Beyond T2 with three-electron density matrices: phosphorus trichloride (PCl₃) with P–Cl1 at 2.5 Å, (6e, 6o)

The model geometry is C3v, with these bond lengths in Å: each P–Cl 2.06. Angle: Cl1–P–Cl2 101°. From there P–Cl1 is set to 2.5 Å, the pieces moving rigidly. H is the Coulomb Hamiltonian of 6 electrons in the 6 natural orbitals of a ¹A′ CASSCF/def2-SVP solution, with 30 inner orbitals (19 a′, 11 a″) kept full. This finite model is defined by its integrals in double precision, and its lower bounds say nothing about the continuum.

Orbitals (Cs labels; main atomic weights; outer means beyond the valence shells):
1 (a″): σ(P–Cl2, P–Cl3); Cl2/Cl3 3p 67%, P 3p 28%
2 (a′): mixed; P 3s 52%, P 3p 24%
3 (a′): σ(P–Cl1); Cl1 3p 50%, P 3p 40%
4 (a′): σ*(P–Cl1); P 3p 57%, Cl1 3p 32%
5 (a″): σ*(P–Cl2, P–Cl3); P 3p 59%, Cl2/Cl3 3p 20%, non-valence 16%
6 (a′): partly outer

The determinant Φ with occupations |222000⟩ lies at −1718.7061 hartree. E is H's lowest singlet eigenvalue, in millihartree (mEh) from there, and −E will be called the correlation energy. How much of the gap that the two-electron conditions leave do the four three-electron conditions close, and which of them matter?

Energy bounds are rounded outwards (lower ones down, upper ones up). The gaps and percentages that follow come from the printed numbers.

⟨H⟩ is linear in the one- and two-electron density matrices (the moments), so its minimum under conditions that every state obeys is a lower bound, here certified in interval arithmetic. The minimizing moments are called the optimum. With annihilators a, occupations n = a†a and their total N, ⟨B†B⟩ ≥ 0 for any linear combination B of monomials aa (D), a†a† (Q) or a†a (G). For aaa (T1) or a†aa (T2), the three-electron terms cancel in ⟨B†B + BB†⟩ ≥ 0. The moments are spin-invariant, and obey the sum rules ⟨X(N − 6)⟩ = ⟨XS_z⟩ = 0 for X = 1 or a†a.

Full CI (95 ¹A′ functions) gives a state Ψ with the leading weights |222000⟩ 0.932, |220200⟩ 0.035, |211101⟩ 0.0076, |202020⟩ 0.0054, |211020⟩ 0.0047, |202200⟩ 0.0038. Ψ proves E ≤ −52.6344 and is numerically exact, so a lower bound's gap to that is its own slack. With two-electron moments alone:
conditions | E ≥ | gap | gap over −E | seconds
DQG | −57.10 | 4.4656 | 8.5% | 0.08
DQG+T1 | −53.620 | 0.9856 | 1.9% | 0.2
DQG+T1+T2 | −52.6811 | 0.0467 | 0.089% | 0.6

T1 and T2 each ask only that a sum of two squares be positive. With three-electron moments as further unknowns, each square can be held positive alone: ⟨B†B⟩ ≥ 0 for B of type aaa (D3) and a†a†a† (Q3), which add up to T1, and a†aa (E3) and a†a†a (F3), which add up to T2. The sum rules, now also with X = a†a†aa, tie the 20 electron triples to the 15 pairs. The unknowns grow from 204 to 1,579, and the new conditions are matrices of these sizes, by spatial symmetry.
operators | a′ | a″
D3, Q3, spin 1/2 | 36 | 34
D3, Q3, spin 3/2 | 8 | 12
E3, F3, spin 1/2 | 112 | 104
E3, F3, spin 3/2 | 44 | 46

Each line below adds some of them to DQG+T1+T2. An eigenvalue is the least value of a condition's mean square over B with coefficients of norm 1, and the last column has those below −10⁻⁵ of the conditions left out, at the optimum found. That optimum is uncertified. Its three-electron moments do not enter ⟨H⟩ and need not be unique, so one violated inequality can sometimes be mended at no cost, even where the whole condition cannot.
added | E ≥ | gap over −E | share of the DQG+T1+T2 gap closed | seconds | eigenvalues
D3 and Q3 | −52.6802 | 0.087% | 1.9% | 4.9 | E3 −0.00049, F3 −0.00052
E3 | −52.6460 | 0.022% | 75% | 6.1 | Q3 −0.00007, F3 −0.00014
F3 | −52.6452 | 0.021% | 77% | 5.9 | D3 −0.00008, E3 −0.00009
E3 and F3 | −52.6357 | 0.0025% | 97% | 7.0 | –
all four | −52.6357 | 0.0025% | 97% | 7.9 | –

With D3 and Q3, the optimum violates F3, for example on orbitals 2 [mixed], 3 [σ(P–Cl1)], 4 [σ*(P–Cl1)] and 6 [partly outer]. Take B₁ = a†₄↑a†₆↑a₂↓ and B₂ = a†₂↑a†₃↑a₂↓.
rounded mean of | Ψ | optimum
B₁†B₁ = n₂↓(1−n₄↑)(1−n₆↑) = n₂↓ − n₂↓n₄↑ − n₂↓n₆↑ + n₂↓n₄↑n₆↑ | 0.937254 | 0.937149
B₂†B₂ = (1−n₂↑)n₂↓(1−n₃↑) | 0.000459 | 0.000429
B₁†B₂ = n₂↓a†₂↑a†₃↑a₆↑a₄↑ | 0.020224 | 0.020308
In the last column the cross term's size exceeds the Cauchy–Schwarz limit √(0.937149×0.000429) = 0.020051. For B = B₁ − 42B₂, ⟨B†B⟩ = 0.937149 + 1764×0.000429 − 84×0.020308 = −0.011967, against 0.048114 in Ψ. T2 lets this pass, because the optimum's ⟨BB†⟩ is about 1.7, which makes up for it. Imposing this 2×2 block alone gains next to nothing.

With F3, the optimum violates E3, for example on orbitals 1 [σ(P–Cl2, P–Cl3)], 5 [σ*(P–Cl2, P–Cl3)] and 6 [partly outer]. Take B₁ = a†₁↓a₆↑a₁↑ and B₂ = a†₅↓a₆↑a₅↑.
rounded mean of | Ψ | optimum
B₁†B₁ = n₁↑(1−n₁↓)n₆↑ = n₁↑n₆↑ − n₁↑n₁↓n₆↑ | 0.000356 | 0.000359
B₂†B₂ = n₅↑(1−n₅↓)n₆↑ | 0.000062 | 0.000053
B₁†B₂ = n₆↑a†₁↑a†₅↓a₅↑a₁↓ | −0.000146 | −0.000146
In the last column the cross term's size exceeds the Cauchy–Schwarz limit √(0.000359×0.000053) = 0.000138. For B = B₁ + 3B₂, ⟨B†B⟩ = 0.000359 + 9×0.000053 − 6×0.000146 = −0.000040, against 0.000038 in Ψ. T2 lets this pass, because the optimum's ⟨BB†⟩ is about 0.0027, which makes up for it. Imposing this 2×2 block alone gains next to nothing.

The optima can be compared with Ψ. In this selection, n with no arrow counts both spins, and S is an orbital's spin.
rounded mean of | Ψ | all four | DQG+T1+T2 | DQG
n₁ | 1.995 | 1.995 | 1.995 | 1.990
n₂ | 1.959 | 1.959 | 1.959 | 1.958
n₃ | 1.908 | 1.908 | 1.908 | 1.902
n₄ | 0.093 | 0.093 | 0.093 | 0.099
n₅ | 0.028 | 0.028 | 0.029 | 0.031
n₆ | 0.017 | 0.017 | 0.017 | 0.021
a†₄↑a†₄↓a₃↓a₃↑ | −0.184 | −0.184 | −0.184 | −0.192
a†₅↑a†₅↓a₂↓a₂↑ | −0.075 | −0.075 | −0.075 | −0.088
a†₄↑a†₄↓a₂↓a₂↑ | −0.060 | −0.060 | −0.061 | −0.066
S₂·S₃ | −0.010 | −0.010 | −0.010 | −0.006
S₄·S₆ | −0.005 | −0.005 | −0.005 | −0.005

So −52.6357 ≤ E ≤ −52.6344. The three-electron conditions divide the gap by about 0.0467/0.0013 = 36, for 13 times the run time.